Sturmian bounds for He₃H₂⁷⁺ as a piece of the face-centred cubic lattice

Nuclei 1–5, of charges 2, 2, 1, 2, 1, are fixed at (0,0,0), (0,1,1), (0,2,0), (1,0,1) and (2,1,1), in units of 1.5/√2. An electron in ℝ³, at distances r₁, …, r₅ from them, has H = −½Δ − 2/r₁ − 2/r₂ − 1/r₃ − 2/r₄ − 1/r₅ in atomic units. We enclose its ground energy E.

Bounds are rounded outwards (lower ones down, upper ones up), and the ratios Mv/v up for E's lower bound and down for its upper one. Gaps and percentages of −E come from the printed bounds.

The point group is C₁, and no two sites are equivalent. The table gives the distances Rᵢⱼ, the potential of the other charges Zⱼ, and ⟨H⟩ (rounded up) in each nucleus's own 1s orbital. Distances, overlaps and matrices are shown rounded, but used unrounded.
site | to 1 | to 2 | to 3 | to 4 | to 5 | Σ Zⱼ/Rᵢⱼ | 1s energy
1 | 0 | 1.5 | 2.12 | 1.5 | 2.60 | 3.52 | −5.49
2 | 1.5 | 0 | 1.5 | 1.5 | 2.12 | 3.80 | −5.77
3 | 2.12 | 1.5 | 0 | 2.60 | 2.60 | 3.43 | −3.69
4 | 1.5 | 1.5 | 2.60 | 0 | 1.5 | 3.72 | −5.68
5 | 2.60 | 2.12 | 2.60 | 1.5 | 0 | 3.43 | −3.69
Site 2 gives E ≤ −5.77, and merging all 8 units of charge gives E ≥ −32.

In the inner product of −½Δ + k²/2, k/rᵢ = Σₙ Pᵢₙ/n, where Pᵢₙ projects on the n² Sturmians of shell n about site i (hydrogen orbitals, all with exponent k). So H ≥ −k²/2 exactly when K = Σ ZᵢPᵢₙ/n is at most k (Birman–Schwinger). Past shell N, replacing 1/n by 1/(N+1) raises K and gives a lower bound on E, while replacing it by 0 gives an upper bound. As Σₙ Pᵢₙ = 1, either leaves a finite matrix.

For N = 1, K ≤ 4 + ½Σ ZᵢPᵢ₁, and that sum's nonzero eigenvalues are those of Mᵢⱼ = S(Rᵢⱼ)Zⱼ, with the overlap S(R) = (1+kR)e^(−kR). For a positive v, the top one lies between the least and greatest (Mv)ᵢ/vᵢ (Collatz–Wielandt). At k = 5.1, S(1.5) = 0.0041 and the rest are under 0.0005. With v = 1 the greatest ratio is 2.021. So K ≤ 4 + 2.021/2 ≤ 5.1, and E ≥ −13.005.
For the upper bound, K ≥ Σ ZᵢPᵢ₁. At k = 2.45, S(1.5) = 0.119, S(2.12) = 0.034 and S(2.60) = 0.013. Here are M and a v:
M | 1 | 2 | 3 | 4 | 5 | v | Mv/v
1 | 2 | 0.237 | 0.034 | 0.237 | 0.013 | 1 | 2.474
2 | 0.237 | 2 | 0.119 | 0.237 | 0.034 | 1 | 2.474
3 | 0.069 | 0.237 | 1 | 0.025 | 0.013 | 0 | –
4 | 0.237 | 0.237 | 0.013 | 2 | 0.119 | 1 | 2.474
5 | 0.025 | 0.069 | 0.013 | 0.237 | 1 | 0 | –
So K reaches 2.474 ≥ 2.45, and E ≤ −3.00125.

More shells, with k tuned, give these bounds in interval arithmetic.
N | functions | tail 8/(N+1) | lower | upper | gap/(−E) | time
1 | 5 | 4 | −12.6 | −3.0 | 152% | 70 ms
2 | 25 | 8/3 | −8.24 | −4.19 | 64% | 40 ms
3 | 70 | 2 | −6.90 | −5.29 | 25% | 50 ms
4 | 150 | 8/5 | −6.56 | −5.90 | 10% | 80 ms
6 | 455 | 8/7 | −6.41 | −6.25 | 2.5% | 0.3 s
8 | 1020 | 8/9 | −6.373 | −6.300 | 1.2% | 1.7 s
10 | 1925 | 8/11 | −6.361 | −6.321 | 0.63% | 6.7 s
From N = 6 to 10 the gap falls like N^−2.7. The upper bound passes site 2's −5.77 by N = 4. An uncertified Ritz calculation in 278 Gaussians gives −6.345.

A cut only misprices the weight beyond it. Here, uncertified, are the N = 10 trial state's weights ⟨Pᵢₙ⟩ in percent, the Gaussians' ⟨1/rᵢ⟩ = −∂E/∂Zᵢ, and the same derivative of the N = 2 lower bound.
site | n=1 | 2 | 3 | 4 | 5 | 6 | n>6 | ⟨1/rᵢ⟩ | at N=2
1 | 19.1 | 22.8 | 28.8 | 19.0 | 3.9 | 2.1 | 4.3 | 1.06 | 2.08
2 | 31.4 | 25.9 | 23.0 | 12.4 | 2.5 | 1.7 | 3.1 | 1.29 | 2.13
3 | 0.5 | 3.8 | 16.2 | 31.4 | 26.3 | 9.9 | 11.9 | 0.538 | 1.25
4 | 26.0 | 24.4 | 25.3 | 15.4 | 3.4 | 1.8 | 3.7 | 1.19 | 2.12
5 | 0.5 | 3.7 | 15.7 | 31.1 | 27.2 | 10.4 | 11.4 | 0.536 | 1.25
So ⟨−½Δ⟩ ≈ −6.345 + 2×1.06 + 2×1.29 + 0.538 + 2×1.19 + 0.536 ≈ 1.8. Cutting only some sites from 6 shells to 2 drops the lower bound from −6.408 to −6.686 for {3} (4.4% of −E), −6.685 for {5} (4.4%), −6.665 for {1} (4.1%), −6.636 for {4} (3.6%) and −6.610 for {2} (3.2%).

Taking one nucleus away, with the others fixed, releases its repulsion less the rise in E:
removed | N | new E | repulsion lost | net energy released
1 | 8 | [−4.790, −4.726] | [7.045, 7.046] | [5.41, 5.52]
2 | 8 | [−4.651, −4.575] | [7.609, 7.610] | [5.82, 5.94]
3 | 8 | [−5.849, −5.791] | [3.430, 3.431] | [2.860, 2.959]
4 | 8 | [−4.725, −4.659] | [7.436, 7.437] | [5.73, 5.85]
5 | 8 | [−5.849, −5.791] | [3.430, 3.431] | [2.860, 2.959]
These bounds don't decide whether losing 2 or 4 releases most.